The magnetization curve of the spin-1 Heisenberg bond-alternating diamond chain

Each cell n ∈ ℤ has spins aₙ, bₙ and cₙ of length 1 (ħ = 1), and

H = H₀ − h Sᶻ_total, with H₀ = Σₙ [aₙ·bₙ + aₙ·cₙ + 0.5 (bₙ·aₙ₊₁ + cₙ·aₙ₊₁) + 2 bₙ·cₙ].

Bound M, the ground state's Sᶻ per cell, for h ≥ 0.

Bounds on energies, M and h are rounded outwards (lower ones down, upper ones up).

Let e(h) be the ground-state energy per cell. At h = 3.5, the translates of

K = a₁·b₁ + a₁·c₁ + 0.5 b₁·a₂ + 0.5 c₁·a₂ + 2 b₁·c₁ − 1.75 aᶻ₁ − 1.75 aᶻ₂ − 3.5 bᶻ₁ − 3.5 cᶻ₁

add up to H. The lowest sectors of K begin at −6.521 for total Sᶻ = 1 (16 states), −7.5 for 2 (10), −7.5 for 3 (4) and −5.5 for 4 (1). So e(3.5) ≥ −7.5.

Below, L ≤ e comes in the same way from clusters of up to six spins, with the best added operator that cancels between translates. A matrix-product state with ⟨H₀⟩ ≤ ε and magnetization m (both rounded safely) gives e ≤ U = ε − hm, rounded up. Reversing all spins shows that M ≥ 0 for h > 0. A ground state at h is a trial state at h′, so (h′ − h)M ≤ U(h) − L(h′), and the best h′ on each side gives the last column. A cluster certificate proves M = 3 for h > 5.501.

h | ε | m | U | L | proved M
0 | −4.1883 | 0.0197 | −4.1883 | −4.323 | within ±0.63
0.5 | −3.99999 | 1 | −4.49999 | −4.50001 | 0.35 to 1.01
1 | −3.99999 | 1 | −4.99999 | −5.00001 | 0.99996 to 1.00001
1.5 | −3.99999 | 1 | −5.49999 | −5.50001 | 0.99998 to 1.00001
2 | −3.99999 | 1 | −5.99999 | −6.00001 | 0.99998 to 1.00001
2.5 | −3.99999 | 1 | −6.49999 | −6.50001 | 0.99999 to 1.00001
3 | −3.99999 | 1 | −6.99999 | −7.00001 | 0.99999 to 1.00002
3.5 | −0.49999 | 2 | −7.49999 | −7.5 | 0.99 to 2.01
4 | −0.49999 | 2 | −8.49999 | −8.50001 | 1.99998 to 2.00002
4.5 | −0.49999 | 2 | −9.49999 | −9.50001 | 1.99999 to 2.00002
5 | −0.49999 | 2 | −10.49999 | −10.50001 | 1.99999 to 2.00004
5.5 | −0.49999 | 2 | −11.49999 | −11.50001 | 1.99 to 3
6 | 5 | 3 | −13 | −13 | 3

The trial energy −3.99999 − h exceeds L(0.5) by at most 0.00002 and L(3.5) by at most 0.00001, so 1 − 0.00002/(h − 0.5) ≤ M ≤ 1 + 0.00001/(3.5 − h) in between. For 1.125 ≤ h ≤ 2.375, this keeps M within 0.99996 to 1.00001, where 1 is 1/3 of saturation. The trial state at h = 0.5 has, averaged over n, ⟨aᶻₙ⟩ = 1.000, ⟨bᶻₙ⟩ = 0.000, ⟨cᶻₙ⟩ = 0.000, ⟨aₙ·bₙ⟩ = 0.000, ⟨aₙ·cₙ⟩ = 0.000, ⟨bₙ·aₙ₊₁⟩ = 0.000, ⟨cₙ·aₙ₊₁⟩ = 0.000 and ⟨bₙ·cₙ⟩ = −2.000.

The trial energy −0.49999 − 2h exceeds L(3.5) by at most 0.00001 and L(5.5) by at most 0.00002, so 2 − 0.00001/(h − 3.5) ≤ M ≤ 2 + 0.00002/(5.5 − h) in between. For 4 ≤ h ≤ 5, this keeps M within 1.99998 to 2.00004, where 2 is 2/3 of saturation. The trial state at h = 3.5 has, averaged over n, ⟨aᶻₙ⟩ = 1.000, ⟨bᶻₙ⟩ = 0.500, ⟨cᶻₙ⟩ = 0.500, ⟨aₙ·bₙ⟩ = 0.500, ⟨aₙ·cₙ⟩ = 0.500, ⟨bₙ·aₙ₊₁⟩ = 0.500, ⟨cₙ·aₙ₊₁⟩ = 0.500 and ⟨bₙ·cₙ⟩ = −1.000.

At h = 2, the rows 0.5 and 3.5 give (−4.50001 + 5.99999)/1.5 ≤ M ≤ (−5.99999 + 7.5)/1.5.

The rounded table can't prove an exactly flat plateau, but it limits how wide one can be. A state of magnetization M has ⟨H₀⟩ ≥ L + hM for every row of the first table. To be a ground state it must lie at or below every trial energy, which is possible only between the fields listed here for chosen values of M.

M | ⟨H₀⟩ ≥ | lowest h | highest h
0 | −4.323 | 0 | (−3.99999 + 4.323)/1 ≤ 0.33
1 | −4 | (−4 + 4.1883)/(1 − 0.0197) ≥ 0.19 | (−0.49999 + 4)/(2 − 1) ≤ 3.51
2 | −0.5 | (−0.5 + 3.99999)/(2 − 1) ≥ 3.49 | (5 + 0.5)/(3 − 2) ≤ 5.50